The dipole moment μ_z of H₂NSi⁺ from energy bounds alone

H₂NSi⁺ is planar (yz), with N–Si in that order along the twofold axis z. It has N–H = 1.03 Å, N–Si = 1.67 Å and ∠HNSi = 125°. Ĥ is the Coulomb Hamiltonian of 8 electrons (14 more are frozen) in 9 orbitals: 6a₁² 2b₂² 2b₁² 7a₁² of Hartree–Fock (RHF) in cc-pVDZ, and the 5 virtual combinations closest to the STO-3G space. Its rounded integrals define a finite-basis problem, not the continuum one. Energies are in mEh, with totals counted from E(RHF) = −344.282 Eh. The Fock levels are 6a₁ −942 (52% on N), 2b₂ −903 (61% on N), 2b₁ −681 (84% on N), 7a₁ −672 (83% on Si), 3b₂ −136 (96% on Si), 3b₁ −89 (84% on Si), 8a₁ 194 (53% on Si), 4b₂ 381 (59% on H) and 9a₁ 387 (44% on H). Percentages are uncertified weights of orbitals on sets of like atoms and, below, of vectors in excitations i → a of the RHF determinant (only the largest are listed).

ψ is the lowest of 1408 ¹A₁ states (in C₂v), and A is the dipole moment μ_z, Σqz over all charges q, about the centre of nuclear charge (in D). Operators are projected on these states. Enclose ⟨A⟩ in ψ from the concavity of the lowest energy of Ĥ + λA, using a sharp floor under the second level and these trial states, found anew at each λ in fixed orbitals: configuration interaction truncated by excitation rank. Bounds are rounded outwards. Widths are taken from the printed bounds; other table entries, intermediate steps and diagnostics use unrounded values.

As exceptions, the worked example's bounds on ⟨A⟩, its δ, each λ* and ratios quoted in the text come from the printed numbers. The Ritz bound U is rounded up, and Temple's L down.

Shell by shell, RHF gives −15.377 (frozen electrons) + 2×2.871 (6a₁) + 2×5.473 (2b₂) + 2×3.576 (2b₁) − 2×4.255 (7a₁) ≈ −0.05. A's spectrum lies between A₋ = −43.5 and A₊ = 33.4. With ψ as a trial state, the lowest ¹A₁ level of Ĥ + λA obeys E₀(λ) ≤ E₀(0) + λ⟨A⟩. So ⟨A⟩ is enclosed by a Ritz bound U ≥ E₀(0) and Temple's L = E − σ²/(β − E) ≤ E₀(±λ), where E and σ are a trial state's mean energy and spread. β is the second level (at λ = 0, 81% 2b₁ → 3b₁) rounded down, and is proved by an untimed Cholesky factorization after lifting the lowest state. λ is in mEh per D.

CISDT (289 functions) has U = −74.3. At λ = 20, L = −107.52 − 93.733²/(162 + 107.52) ≈ −140.2, so ⟨A⟩ ≥ (−140.2 + 74.3)/20 ≈ −3.3. At λ = −20, L = −96.01 − 86.963²/(272 + 96.01) ≈ −116.6, so ⟨A⟩ ≤ (−74.3 + 116.6)/20 ≈ 2.2.
λ | E | σ | β | L | ⟨A⟩
−100 | −750.0 | 159 | −551 | −876.3 | ≤ 8.1
−50 | −222.4 | 97.4 | 101 | −251.8 | ≤ 3.6
−20 | −96.0 | 87.0 | 272 | −116.6 | ≤ 2.2
−10 | −78.6 | 87.2 | 256 | −101.4 | ≤ 2.8
−5 | −74.8 | 87.8 | 244 | −99.0 | ≤ 5.0
0 | −74.3 | 88.7 | 231 | −100.1 | –
5 | −77.3 | 89.7 | 216 | −104.8 | ≥ −6.1
10 | −83.8 | 91.0 | 200 | −113.0 | ≥ −3.9
20 | −107.5 | 93.7 | 162 | −140.2 | ≥ −3.3
50 | −265.0 | 101 | −29 | −307.9 | ≥ −4.7
100 | −800.6 | 148 | −687 | −994.3 | ≥ −9.2

Summed over excited states, the uncertified curvature −E₀″(0) is χ = 2×2.35²/309 (81% 2b₁ → 3b₁) + 2×1.38²/474 (83% 2b₂ → 3b₂) + 2×4.22²/577 (68% 7a₁ → 8a₁) + 2×2.43²/697 (46% 7a₁ → 9a₁) + … ≈ 0.138. If the uncertainty δ = U − L(0) = 25.8 and χ stayed constant, ±λ would give a width of 2δ/λ + χλ, which is least, 5.3, at λ* = √(51.6/0.138) ≈ 19. Of the actual 5.5, rounding aside, about 51% comes from curvature, 43% from the errors of L and the rest from the error of U.

For each trial space, trying round λ in a range set by λ*, the excitation gap and A's spread, and with the width in units of 0.208, the distance from RHF's −0.048 to the uncertified true −0.256:
trial | dimension | ms each | δ | λ* | best λ tried | lower | upper | width
RHF | 1 | <0.1 | 480 | 83 | ±20 | −39 | 24 | 300
CISD | 73 | 0.5 | 38 | 23 | ±20 | −4.2 | 3.3 | 36
CISDT | 289 | 4 | 26 | 19 | ±20 | −3.3 | 2.2 | 26
CISDTQ | 737 | 44 | 1.5 | 4.7 | ±5 | −1.0 | 0.4 | 6.7
CISDTQ5 | 1144 | 160 | 0.48 | 2.6 | ±2 | −0.65 | 0.12 | 3.7
CISDTQ56 | 1357 | 290 | 0.015 | 0.47 | ±0.5 | −0.32 | −0.19 | 0.62

From CISDT to CISDTQ56, δ shrinks 1700-fold and the width 42-fold. The RHF value, −0.048, is first excluded by CISDTQ56, and that proves that correlation in this space lowers ⟨A⟩ by 0.14 to 0.28 D. ⟨A⟩ is negative, as CISDTQ56 is the first to prove. Of the uncertified shift, −0.208, changes of occupation (chiefly 6a₁ −0.025, 2b₁ −0.034, 7a₁ −0.059, 3b₂ +0.040 and 3b₁ +0.050) supply −0.080. The other −0.128 is off-diagonal, A_pq times the density matrix, with its largest terms from 2b₁–3b₁ (2×2.46×(−0.0853) ≈ −0.42), 7a₁–8a₁ (2×2.90×0.0459 ≈ 0.27) and 6a₁–7a₁ (2×3.26×0.0122 ≈ 0.080).

Varying N–Si, with new orbitals but λ kept near its best value above, CISDTQ56 gives:
N–Si | RHF value | β − U | δ | λ | lower | upper
1.50 Å | −0.98 | 379 | 0.0075 | ±0.5 | −1.058 | −0.972
1.67 Å | −0.05 | 308 | 0.015 | ±0.5 | −0.32 | −0.19
2.00 Å | 1.88 | 196 | 0.062 | ±1 | 0.88 | 1.23
2.30 Å | 3.53 | 127 | 0.21 | ±1 | 1.29 | 2.03
2.70 Å | 5.38 | 77 | 0.75 | ±2 | 0.9 | 2.4

So ⟨A⟩ rises at each step up to 2.30 Å, and it has opposite signs at 1.67 Å and 2.00 Å.